Completing the square for H₈⁷⁺ as a centred hexagonal pyramid

Nucleus 1 (charge 1) is at (0,0,0); nuclei 2–7 (charge 1) are at height z = 0, 1.2 from the z axis, at azimuths 0°, 60°, …, 300°; nucleus 8 (charge 1) is at (0,0,0.96). They are held fixed. An electron in ℝ³, at distances r₁, …, r₈ from them, has H = −½Δ − 1/r₁ − … − 1/r₈ in atomic units. We bound its ground energy E from below by an inequality that holds point by point.

Bounds are rounded outwards (lower ones down, upper ones up). Gaps, and the percentages of them closed, come from the printed numbers.

For any real vector field F, ‖∇ψ + Fψ‖² ≥ 0 shows that E is at least the infimum of W = V + ½div F − ½|F|², V being H's potential. With unit vectors uᵢ pointing away from the nuclei, div uᵢ = 2/rᵢ. So F = u₁ + u₂ + u₃ + u₄ + u₅ + u₆ + u₇ + u₈ cancels V exactly, but reaches |F| = 8 far away and proves only E ≥ −32.

The point group C₆v makes the sites within {2–7} equivalent. The distances are
site | to 1 | to 2 | to 3 | to 4 | to 5 | to 6 | to 7 | to 8
1 | 0 | 1.2 | 1.2 | 1.2 | 1.2 | 1.2 | 1.2 | 0.96
2 | 1.2 | 0 | 1.2 | 2.08 | 2.4 | 2.08 | 1.2 | 1.54
8 | 0.96 | 1.54 | 1.54 | 1.54 | 1.54 | 1.54 | 1.54 | 0

Keep those cusps but let F = Σ fᵢuᵢ weaken with tᵢ = rᵢ/(rᵢ + 1.2). Then V + ½div F = Σ [(fᵢ − Zᵢ)/rᵢ + ½uᵢ·∇fᵢ], Zᵢ being the charges. Tuning the coefficients, and then searching among round ones nearby, gives
f₁ = 1 − 0.6t₁ + t₁² + 1.8t₁(t₂+t₃+t₄+t₅+t₆+t₇) + 0.9t₁t₈,
f₂ = 1 − 2.6t₂ − 3.6t₂² + t₂t₁ + 0.8t₂(t₃+t₇) + 0.5t₂(t₄+t₆) − 0.4t₂t₅ + 0.4t₂t₈,
f₈ = 1 − 0.8t₈ − 2.7t₈² + 1.6t₈t₁ + 0.1t₈(t₂+t₃+t₄+t₅+t₆+t₇),
and the others by symmetry. Far away every t is 1, so Σ fᵢ = 13.1 + 6×(−1.6) + (−0.3) = 3.2 and W = −5.12. At some nearer points, in floating point, with W from the two rounded columns before it:
point | all tᵢ | all fᵢ | V + ½div F | ½F² | W
centroid | 0.09 0.50 0.50 0.50 0.50 0.50 0.50 0.41 | 1.48 −0.53 −0.53 −0.53 −0.53 −0.53 −0.53 0.40 | −5.781 | 0.295 | −6.076
midway 1–8 | 0.29 0.52 0.52 0.52 0.52 0.52 0.52 0.29 | 2.58 −0.52 −0.52 −0.52 −0.52 −0.52 −0.52 0.77 | −5.723 | 0.218 | −5.941
midway 1–2 | 0.33 0.33 0.46 0.57 0.60 0.57 0.46 0.49 | 2.86 0.27 −0.26 −0.71 −0.79 −0.71 −0.26 0.38 | −5.753 | 0.477 | −6.230
midway 2–3 | 0.46 0.33 0.33 0.57 0.64 0.64 0.57 0.54 | 3.75 0.32 0.32 −0.67 −0.90 −0.90 −0.67 0.35 | −5.160 | 1.015 | −6.175
midway 2–8 | 0.39 0.39 0.49 0.58 0.61 0.58 0.49 0.39 | 3.26 0.09 −0.33 −0.73 −0.81 −0.73 −0.33 0.64 | −5.387 | 0.958 | −6.345
At a nucleus W stays finite, but can depend on the direction of approach: −5.85 ± 0.05 at 1, −5.66 ± 0.50 at 2 and −5.31 ± 0.67 at 8. The lowest value that a search finds is −6.372, at the distances 0.66, 1.4, 1.7, 1.7, 1.4, 0.90, 0.90, 1.5 from the nuclei. Points prove nothing between them, so interval arithmetic covers space, up to symmetry, with about 100000 boxes, and proves W ≥ −6.38 in all of them and beyond. Hence E ≥ −6.38.

W is concave in the coefficients, so tuning them is a convex problem. The proved floors below come from unrounded coefficients, tuned with a penalty on their size and a margin far away to spare boxes; the last column is the optimum without those, on sample points and uncertified. If ten million boxes give no proof, the penalty is raised, and the table counts only the last try. Gaps are measured from the top of −6.1800 ≤ E ≤ −6.1786, which 17 Sturmian shells give in 2.9 s.
terms in fᵢ | coefficients | E ≥ | gap/(−E) | boxes | time | optimum
tᵢ | 3 | −8.19 | 33% | 2000 | 1.0 s | −8.16
up to tᵢ² | 6 | −7.7 | 25% | 8000 | 0.6 s | −7.64
up to tᵢ⁴ | 12 | −6.7 | 8.4% | 60000 | 1.2 s | −6.65
up to tᵢ², tᵢtⱼ | 15 | −6.29 | 1.8% | 1000000 | 15 s | −6.27
up to tᵢ³, tᵢtⱼ | 18 | −6.243 | 1.0% | 4000000 | 50 s | −6.237
up to tᵢ⁴, tᵢtⱼ, tᵢ²tⱼ, tᵢtⱼ² | 39 | −6.215 | 0.59% | 1000000 | 24 s | −6.186

From the optimum −7.64, two more powers of tᵢ close 68% of the gap, and the products tᵢtⱼ instead close 94%. Leaving out one product and its symmetric partners lowers the optimum −6.27 to −6.34 for t₁t₂ (1.2 apart) and −6.30 for t₁t₈ (0.96 apart), but widens the fourth row's optimal gap by under a fifth for t₂t₃ (1.2 apart), t₂t₄ (2.08 apart), t₂t₅ (2.4 apart) or t₂t₈ (1.54 apart).